Casimir bounds for Cr₁₂ as a polyhedron of 2 triangles, 6 quadrilaterals and 2 pentagons

All 12 sites are Cr³⁺ (s = 3/2). H = Σ J Sᵢ·Sⱼ over 20 bonds (model values, cm⁻¹):
J = 16 on the path 1–2–…–12, 1–4, 1–11, 2–12, 3–9, 5–8, 6–11, 7–10, 9–11, 9–12
Bound E₀, the lowest of its 1.7×10⁷ energies, by splitting H into solvable pieces.

Bounds are rounded outwards (lower ones down, upper ones up). Gaps, the slack and its shares come from the printed numbers.

If H is a sum of pieces, E₀ is at least the sum of their lowest eigenvalues. S(A) sums the spins on the sites A, so S(A)² = Σ s(s+1) + 2Σ Sᵢ·Sⱼ. Two such spins of sizes a and b, coupled to c (written a ⊗ b → c), have S(A)·S(B) = [c(c+1) − a(a+1) − b(b+1)]/2. Images are under the 4 symmetries generated by (1 3)(6 8)(9 11) and (1 6)(2 7)(3 8)(4 5)(10 12).

Minimizing each bond, E₀ ≥ −20×16×(3/2)×(3/2 + 1) = −1200. That would need S₉·S(3,8,10,11,12) = −5×3.75 = −18.75, below its minimum −12.75.

A star is a site with some of its neighbours. A linear program shares the couplings among stars:
  8 S₉·S(3,8,10,11,12) ≥ −8×(3/2)×(15/2 + 1) = −102; likewise S₁₁·S(1,6,9,10,12)
  8 S₉·S(3,8,10,12) ≥ −8×(3/2)×(6 + 1) = −84; likewise S₁₁·S(1,6,10,12)
  16 S₂·S(1,3,12) ≥ −16×(3/2)×(9/2 + 1) = −132; likewise S₇·S(6,8,10)
  8 S₄·S(1,3,5) ≥ −8×(3/2)×(9/2 + 1) = −66; likewise S₅·S(4,6,8)
  8 S₄·S(1,3) ≥ −8×(3/2)×(3 + 1) = −48; likewise S₅·S(6,8)
Pairs in several pieces get their full J: 2×8 = 16 on 1–4, 1–11, 4–5, 9–10, 9–11 (and pairs equivalent by symmetry). So E₀ ≥ −2×102 − 2×84 − 2×132 − 2×66 − 2×48 = −864. No weights do better: ⟨Sᵢ·Sⱼ⟩ = −3 on 1–2, 1–4, 2–3, 3–4, 5–6, 5–8, 6–7, 7–8, 9–10, 9–12, 10–11, 11–12; −2.25 on 1–11, 2–12, 3–9, 4–5, 6–11, 7–10, 8–9, 9–11 obeys all such inequalities at this energy. But it makes S(9,10,11)² = 11.25 + 2×(−2×3 − 2.25) = −5.25, below its minimum 0.75.

Adding triangles:
  8 S₉·S(3,8,10,12) ≥ −8×(3/2)×(6 + 1) = −84; likewise S₁₁·S(1,6,10,12)
  8 S₁·S(2,4,11) ≥ −8×(3/2)×(9/2 + 1) = −66; likewise S₃·S(2,4,9), S₆·S(5,7,11) and S₈·S(5,7,9)
  8 S₄·S(1,3,5) ≥ −8×(3/2)×(9/2 + 1) = −66; likewise S₅·S(4,6,8)
  8 S₂·S(1,12) ≥ −8×(3/2)×(3 + 1) = −48; likewise S₂·S(3,12), S₇·S(6,10) and S₇·S(8,10)
  4 S(9,10,11)² ≥ 4×(1/2)×(3/2) = 3; likewise S(9,11,12)²
Pairs in several pieces get their full J: 2×8 = 16 on 1–2, 1–4, 1–11, 2–12, 4–5, 9–10, 9–11 (and pairs equivalent by symmetry). Subtract the squares' s(s+1) terms, 24×3.75 = 90. So E₀ ≥ −2×84 − 4×66 − 2×66 − 4×48 + 2×3 − 90 = −840. Bicliques such as S(1,3)·S(2,4) gain nothing.

S(A)², S(B)² and S(A)·S(B) commute, so mixed pieces are solvable too, bonded or not:
  −1.9 S(1,4)·S(5,6,8,9) + 0.6 S(1,4)² + 0.95 S(5,6,8,9)² is least at 0 ⊗ 0 → 0: −1.9×0 + 0.6×0 + 0.95×0 = 0 [4 images]
  −3.4 S(1,6,11)·S(9,10,12) + S(1,6,11)² + 1.95 S(9,10,12)² is least at 1/2 ⊗ 1/2 → 1: −3.4×0.25 + 0.75 + 1.95×0.75 = 1.3625 [2 images]
  −0.8 S(1,8)·S(3,4,5,6) + 1.9 S(3,4,5,6)² is least at 3 ⊗ 0 → 3: −0.8×0 + 1.9×0 = 0 [2 images]
  12.1 S₉·S(3,8,10,11,12) + 1.7 S(3,8,10,11,12)² is least at 3/2 ⊗ 9/2 → 3: 12.1×(−8.25) + 1.7×24.75 = −57.75 [2 images]
  16 S₂·S(1,3,12) ≥ −16×(3/2)×(9/2 + 1) = −132; likewise S₇·S(6,8,10)
  8 S₄·S(1,3,5) + 1.35 S(1,3,5)² is least at 3/2 ⊗ 7/2 → 2: 8×(−6.75) + 1.35×15.75 = −32.7375 [2 images]
  −4.9 S₁·S₃ ≥ −4.9×(3/2)×(3/2) = −11.025; likewise S₆·S₈
  −1.4 S₉·S₁₁ ≥ −1.4×(3/2)×(3/2) = −3.15
  −14.6 S₁₀·S₁₂ ≥ −14.6×(3/2)×(3/2) = −32.85
Pairs in several pieces get their full J: 2.7 + 2×1.9 − 2×0.8 − 4.9 = 0 on 1–3; 8 + 3.8 + 2×1.9 + 1.2 − 0.8 = 16 on 1–4; 3.8 + 2.7 − 0.8 − 3×1.9 = 0 on 1–5; 3.4 + 2 − 2×0.8 − 2×1.9 = 0 on 1–6; 3.8 − 2×1.9 = 0 on 1–8; 3.4 + 1.9 − 1.9 − 3.4 = 0 on 1–9; 3.4 − 3.4 = 0 on 1–10, 1–12; 12.1 + 2 + 1.9 = 16 on 1–11; 2×8 + 2×3.8 − 4×1.9 = 16 on 4–5; 1.9 − 1.9 = 0 on 4–9; 12.1 + 3.9 + 3.4 − 3.4 = 16 on 9–10; 2×12.1 − 1.4 − 2×3.4 = 16 on 9–11; 2×3.9 + 2×3.4 − 14.6 = 0 on 10–12 (and pairs equivalent by symmetry). Subtract the squares' s(s+1) terms, 78×3.75 = 292.5. So E₀ ≥ 2×1.3625 − 2×57.75 − 2×132 − 2×32.7375 − 2×11.025 − 3.15 − 32.85 − 292.5 = −792.8.

Any state's mean energy bounds E₀ from above. A collinear state with 2, 4, 5, 7, 9, 11 down frustrates 4–5, 9–11 and gives −18×36 + 2×36 = −576. In a coupled state Sᵢ acts as gᵢS(A) (projection theorem), with g = 1 at first. Joining A to B adds the energy K times the product S(A)·S(B), where K = Σ J gᵢgⱼ over the bonds between them:
  Align S(1,3,12) to 9/2: g = 1/3.
  Align S(2,4) to 3: g = 1/2.
  Align S(6,8) to 3: g = 1/2.
  Align S(9,11) to 3: g = 1/2, inner bonds 16×2.25 = 36.
  S₅ with S(6,8), 3/2 ⊗ 3 → 3/2: product (3.75 − 3.75 − 12)/2 = −6, K = 2×16×(1/2) = 16, energy −96; g scales by (3.75 − 6)/3.75 = −3/5 and 8/5.
  S(1,3,12) with S(2,4), 9/2 ⊗ 3 → 3/2: product (3.75 − 24.75 − 12)/2 = −16.5, K = 5×16×(1/3)×(1/2) = 40/3, energy −220; g scales by (24.75 − 16.5)/3.75 = 11/5 and −6/5.
  S(1,2,3,4,12) with S(9,11), 3/2 ⊗ 3 → 3/2: product (3.75 − 3.75 − 12)/2 = −6, K = 4×16×(1/2)×(11/15) = 352/15, energy −140.8; g scales by (3.75 − 6)/3.75 = −3/5 and 8/5.
  S(1,2,3,4,9,11,12) with S₇, 3/2 ⊗ 3/2 → 3: product (12 − 3.75 − 3.75)/2 = 2.25, K = 0, energy 0; g scales by 1/2 and 1/2.
  S(1,2,3,4,7,9,11,12) with S₁₀, 3 ⊗ 3/2 → 3/2: product (3.75 − 12 − 3.75)/2 = −6, K = 16×(1/2) + 2×16×(2/5) = 20.8, energy −124.8; g scales by (12 − 6)/3.75 = 8/5 and −3/5.
  S(1,2,3,4,7,9,10,11,12) with S(5,6,8), 3/2 ⊗ 3/2 → 0: product (0 − 3.75 − 3.75)/2 = −3.75, K = 16×(−3/5)×(36/125) + 2×16×(4/5)×(4/5) + 2×16×(16/25)×(4/5) = 34.0992, energy −127.872.
So E₀ ≤ 36 − 96 − 220 − 140.8 − 124.8 − 127.872 = −673.472, with S = 0.

method | certified E₀ | relative gap to −709.95
20 bonds | ≥ −1200.00 | 69%
+ 92 stars | ≥ −864.00 | 22%
+ 2 triangles | ≥ −840.00 | 18%
+ 7 bicliques | ≥ −840.00 | 18%
18 pieces as above | ≥ −792.80 | 12%
best mixed pieces found on pairs, ≤ 6 connected sites, stars or bicliques (0.2 s) | ≥ −771.27 | 8.6%
SDP, ⟨O†O⟩ ≥ 0 for O linear in the spins (24 moments, <0.1 s) | ≥ −980.53 | 38%
SDP, O quadratic (651 moments, 0.5 s) | ≥ −719.09 | 1.3%
collinear | ≤ −576.00 | 19%
coupled | ≤ −673.47 | 5.1%
matrix-product state (80 multiplets kept, S = 1, 3 s) | ≤ −709.95 | 0

Uncertified ⟨Sᵢ·Sⱼ⟩, averaged over images, in the matrix-product state (coupled state in brackets): −2.67 (−2.58) on 1–2, −2.34 (−2.88) on 1–4, −2.36 (−2.06) on 1–11, −2.61 (−2.88) on 2–12, −1.55 (0.65) on 4–5, −2.52 (−2.30) on 9–10, 1.97 (2.25) on 9–11. The last split's slack, −709.95 + 792.8 = 82.85, divides among its pieces by how far their means in that state (from unrounded correlations) exceed their minima:
piece | mean | minimum | share with images
−1.9 S(1,4)·S(5,6,8,9) + 0.6 S(1,4)² + 0.95 S(5,6,8,9)² | 5.6 | 0 | 27%
−3.4 S(1,6,11)·S(9,10,12) + S(1,6,11)² + 1.95 S(9,10,12)² | 11.4 | 1.3625 | 24%
−0.8 S(1,8)·S(3,4,5,6) + 1.9 S(3,4,5,6)² | 6.8 | 0 | 16%
16 S₂·S(1,3,12) | −127.1 | −132 | 12%
12.1 S₉·S(3,8,10,11,12) + 1.7 S(3,8,10,11,12)² | −54.5 | −57.75 | 8%
8 S₄·S(1,3,5) + 1.35 S(1,3,5)² | −29.6 | −32.7375 | 8%
−14.6 S₁₀·S₁₂ | −30.4 | −32.85 | 3%
−4.9 S₁·S₃ | −10.33 | −11.025 | 2%
−1.4 S₉·S₁₁ | −2.76 | −3.15 | <0.5%